Closed walks for free fermions on a graph of nine sites and eleven bonds

Each site has one fermion mode, and the number of particles is free. Enclose the lowest eigenvalue E₀ of
  (a) H = (−c₁†c₂ − 2c₂†c₃ − 2c₂†c₄ + c₃†c₅ + c₃†c₆ + c₄†c₆ + c₄†c₇ − 2c₅†c₈ − c₆†c₈ − c₆†c₉ − 2c₇†c₉ + h.c.)
  (b) H = (−c₁†c₂ − 2c₂†c₃ − 2c₂†c₄ − 3c₃†c₅ − c₃†c₆ − c₄†c₆ − 3c₄†c₇ − 2c₅†c₈ − 2c₆†c₈ − 2c₆†c₉ − 2c₇†c₉ + h.c.) + c₁†c₁ + c₂†c₂ + 2c₆†c₆

Bounds, including intermediate ones, are rounded outwards (lower ones down, upper ones up). Percentages come from the rounded numbers as printed.

(a) Let T be the one-particle matrix. Filling its negative levels gives E₀ = (tr T − S)/2, with S = tr |T|. S is bounded through the traces of powers of T, which are sums over closed walks. Here tr T = 0. Applied to each site's unit vector, T, T² and T³ give
  site 1: (0, −1, 0, 0, 0, 0, 0, 0, 0), (1, 0, 2, 2, 0, 0, 0, 0, 0), (0, −9, 0, 0, 2, 4, 2, 0, 0)
  site 2: (−1, 0, −2, −2, 0, 0, 0, 0, 0), (0, 9, 0, 0, −2, −4, −2, 0, 0), (−9, 0, −24, −24, 0, 0, 0, 8, 8)
  site 3 (and 4, in another order): (0, −2, 0, 0, 1, 1, 0, 0, 0), (2, 0, 6, 5, 0, 0, 0, −3, −1), (0, −24, 0, 0, 12, 15, 7, 0, 0)
  site 5 (and 7): (0, 0, 1, 0, 0, 0, 0, −2, 0), (0, −2, 0, 0, 5, 3, 0, 0, 0), (2, 0, 12, 7, 0, 0, 0, −13, −3)
  site 6: (0, 0, 1, 1, 0, 0, 0, −1, −1), (0, −4, 0, 0, 3, 4, 3, 0, 0), (4, 0, 15, 15, 0, 0, 0, −10, −10)
  site 8 (and 9): (0, 0, 0, 0, −2, −1, 0, 0, 0), (0, 0, −3, −1, 0, 0, 0, 5, 1), (0, 8, 0, 0, −13, −10, −3, 0, 0)
Their squared norms add up to tr T² = 1 + 9 + 2·6 + 2·5 + 4 + 2·5 = 46, tr T⁴ = 9 + 105 + 2·75 + 2·38 + 50 + 2·36 = 462 and tr T⁶ = 105 + 1361 + 2·994 + 2·375 + 666 + 2·342 = 5554. By Hölder's inequality, √((tr T²)³/tr T⁴) ≤ S ≤ √(n tr T²) for n sites. That is √(46³/462) ≤ S ≤ √(9·46), or 14.5149 ≤ S ≤ 20.3470.

By the rows' sums of absolute values, every level has a size x between 0 and 5. Sum over the levels a polynomial that is nonnegative there, and whose only odd power is x:
  (x − 2)²(5 − x)(x + 9) = −x⁴ + 57x² − 196x + 180, so S ≤ (−462 + 57·46 + 180·9)/196 = 135/7 ≤ 19.2858
  (x² − 5x + 5)²(x² + 10x + 30) = x⁶ − 35x⁴ + 575x² − 1250x + 750, so S ≤ (5554 − 35·462 + 575·46 + 750·9)/1250 = 18.0672
  x(x − 3)²(5 − x)(11x² + 121x + 384) = −11x⁶ + 518x⁴ − 9531x² + 17280x, so S ≥ (11·5554 − 518·462 + 9531·46)/17280 ≥ 15.0581
Finally, E₀ = −S/2.

Hence −9.0336 ≤ E₀ ≤ −7.5290, a gap of 20% of the upper bound's depth below the spectrum's mean (at 0). Numerically (uncertified) E₀ ≈ −8.1872, so the lower bound has 56% of the slack.

(b) Here tr T = 4. Applied to each site's unit vector, T, T² and T³ give
  site 1: (1, −1, 0, 0, 0, 0, 0, 0, 0), (2, −2, 2, 2, 0, 0, 0, 0, 0), (4, −12, 4, 4, −6, −4, −6, 0, 0)
  site 2: (−1, 1, −2, −2, 0, 0, 0, 0, 0), (−2, 10, −2, −2, 6, 4, 6, 0, 0), (−12, 20, −42, −42, 6, 12, 6, −20, −20)
  site 3 (and 4): (0, −2, 0, 0, −3, −1, 0, 0, 0), (2, −2, 14, 5, 0, −2, 0, 8, 2), (4, −42, 6, 6, −58, −43, −19, 4, 4)
  site 5 (and 7): (0, 0, −3, 0, 0, 0, 0, −2, 0), (0, 6, 0, 0, 13, 7, 0, 0, 0), (−6, 6, −58, −19, 0, 14, 0, −40, −14)
  site 6: (0, 0, −1, −1, 0, 2, 0, −2, −2), (0, 4, −2, −2, 7, 14, 7, −4, −4), (−4, 12, −43, −43, 14, 48, 14, −42, −42)
  site 8 (and 9): (0, 0, 0, 0, −2, −2, 0, 0, 0), (0, 0, 8, 2, 0, −4, 0, 8, 4), (0, −20, 4, 4, −40, −42, −14, 8, 8)
So tr T² = 2 + 10 + 2·14 + 2·13 + 14 + 2·8 = 96, tr T⁴ = 16 + 200 + 2·301 + 2·254 + 350 + 2·164 = 2004 and tr T⁶ = 280 + 5088 + 2·7458 + 2·5789 + 10082 + 2·4120 = 50184. By Hölder's inequality, √(96³/2004) ≤ S ≤ √(9·96), or 21.0115 ≤ S ≤ 29.3939.

Now x ≤ 8:
  (x − 3)²(8 − x)(x + 14) = −x⁴ + 139x² − 726x + 1008, so S ≤ (−2004 + 139·96 + 1008·9)/726 = 3402/121 ≤ 28.1158
  (x² − 7x + 10)²(x² + 14x + 59) = x⁶ − 68x⁴ + 2211x² − 6860x + 5900, so S ≤ (50184 − 68·2004 + 2211·96 + 5900·9)/6860 ≤ 26.1324
Finally, E₀ = (4 − S)/2.

Hence −11.0662 ≤ E₀ ≤ −8.5057, a gap of 24% of the upper bound's depth below the spectrum's mean (at 2). Numerically E₀ ≈ −10.1091, so the upper bound has 63% of the slack.